Barta and Temple with polynomials for a Coulomb-plus-quadratic potential in a ball

(a) A particle in the unit ball, with ψ = 0 on the boundary, has H = −∇² + V with V = 4/r − 12r² (ħ²/2m = 1). E₀ is its lowest energy with angular momentum ℓ = 1. Enclose E₀.
(b) As in (a), with V = 4/r − 20r².

Bounds are rounded outwards (lower ones down, upper ones up), and the second level without V is rounded down. Gaps and percentages come from the rounded numbers as printed.

(a) Writing ψ = rYf(r), with Y a spherical harmonic, makes f a radial function in 5 dimensions, with ∇²f = f″ + 4f′/r and weight r⁴.

If f > 0 inside, Barta's inequality gives E₀ ≥ inf U, where U = Hf/f.

For f = (1 − r)(1 + r) = 1 − r², Hf = 4/r + 10 − 4r − 12r² + 12r⁴, and
  r(1 − r)(1 + r)(U − 89/5) = 4 − 39r/5 − 4r² + 29r³/5 + 12r⁵ = (r − 3/5)²(666/125 + 469r/25 + 72r²/5 + 12r³) + 8(r − 51/100)² + 7/6250 ≥ 0
so E₀ ≥ 89/5 = 17.8.

For f = (1 − r)(1 + 2r − 2r²) = 1 + r − 4r² + 2r³, Hf = 44 − 52r − 4r² − 12r³ + 48r⁴ − 24r⁵, and
  (1 + 2r − 2r²)(U − 83/4) = 93/4 − 99r/2 + 59r²/2 − 24r³ + 24r⁴ = 24(r² − r/2 − 1/4)² + (71/2)(r − 111/142)² + 33/568 ≥ 0
so E₀ ≥ 83/4 = 20.75.

Without V the second level of this sector is j² > 59, with j the second zero of the Bessel function of order 3/2. As
  r(V + 8) = 4 + 8r − 12r³ = (1 − r)(4 + 12r + 12r²) ≥ 0
H's second level is E₁ ≥ 59 − 8 = 51 = ρ. If E₁ ≥ ρ, then (H − E₀)(H − ρ) ≥ 0, so a state of mean energy η < ρ and variance σ² gives Temple's bounds η − σ²/(ρ − η) ≤ E₀ ≤ η.

For f = 1 − r, (H − 23)f = 8/r − 27 + 23r − 12r² + 12r³. Averaging over the normalized measure, ⟨rⁿ⟩ = 5/(n + 5). Then
  ‖f‖² = ⟨1 − 2r + r²⟩ = 1 − 5/3 + 5/7 = 1/21
  (f, (H − 23)f) = ⟨8/r − 35 + 50r − 35r² + 24r³ − 12r⁴⟩ = 10 − 35 + 125/3 − 25 + 15 − 20/3 = 0
  ‖(H − 23)f‖² = ⟨64/r² − 432/r + 1097 − 1434r + 1369r² − 1200r³ + 696r⁴ − 288r⁵ + 144r⁶⟩ = 320/3 − 540 + 1097 − 1195 + 6845/7 − 750 + 1160/3 − 144 + 720/11 = 1073/231
so η = 23 and σ² = (1073/231)/(1/21) = 1073/11. Thus E₀ ≥ 23 − (1073/11)/(51 − 23) = 6011/308 > 19.51.

So 20.75 ≤ E₀ ≤ 23.00, a gap of 11% of the kinetic energy (20.7). Numerically (uncertified) E₀ ≈ 22.598. On the same scale the lower bounds 17.80, 20.75 and 19.51 miss it by 23%, 8.9% and 15%, and the upper by 1.9%.

(b) For f = (1 − r)(1 + r) = 1 − r², Hf = 4/r + 10 − 4r − 20r² + 20r⁴, and
  r(1 − r)(1 + r)(U − 44/3) = 4 − 14r/3 − 4r² − 16r³/3 + 20r⁵ = r(r − 2/3)²(64/3 + 80r/3 + 20r²) + (340/27)(r − 191/340)² + 239/9180 ≥ 0
so E₀ ≥ 44/3 > 14.6.

For f = (1 − r)(1 + 2r − r²) = 1 + r − 3r² + r³, Hf = 34 − 30r − 16r² − 20r³ + 60r⁴ − 20r⁵, and
  (1 − r)(1 + 2r − r²)(U − 193/12) = 215/12 − 553r/12 + 129r²/4 − 433r³/12 + 60r⁴ − 20r⁵ = (r − 2/3)²[r²(100/3 − 20r) + 69r/4 + 645/16] + 53r²/432 ≥ 0
so E₀ ≥ 193/12 > 16.0.

As
  r(V + 16) = 4 + 16r − 20r³ = (1 − r)(4 + 20r + 20r²) ≥ 0
H's second level is E₁ ≥ 59 − 16 = 43 = ρ.

For f = 1 − r, (H − 20)f = 8/r − 24 + 20r − 20r² + 20r³. Averaging over the normalized measure, ⟨rⁿ⟩ = 5/(n + 5). Then
  ‖f‖² = ⟨1 − 2r + r²⟩ = 1 − 5/3 + 5/7 = 1/21
  (f, (H − 20)f) = ⟨8/r − 32 + 44r − 40r² + 40r³ − 20r⁴⟩ = 10 − 32 + 110/3 − 200/7 + 25 − 100/9 = −1/63
  ‖(H − 20)f‖² = ⟨64/r² − 384/r + 896 − 1280r + 1680r² − 1760r³ + 1200r⁴ − 800r⁵ + 400r⁶⟩ = 320/3 − 480 + 896 − 3200/3 + 1200 − 1100 + 2000/3 − 400 + 2000/11 = 148/33
so η = 20 + (−1/63)/(1/21) = 59/3 and σ² = (148/33)/(1/21) − (1/3)² = 9313/99. Thus E₀ ≥ 59/3 − (9313/99)/(43 − 59/3) = 12039/770 > 15.6.

So 16.0 ≤ E₀ ≤ 19.7, a gap of 18% of the kinetic energy (21.0). Numerically (uncertified) E₀ ≈ 19.25. On the same scale the lower bounds 14.6, 16.0 and 15.6 miss it by 22%, 15% and 17%, and the upper by 2.1%.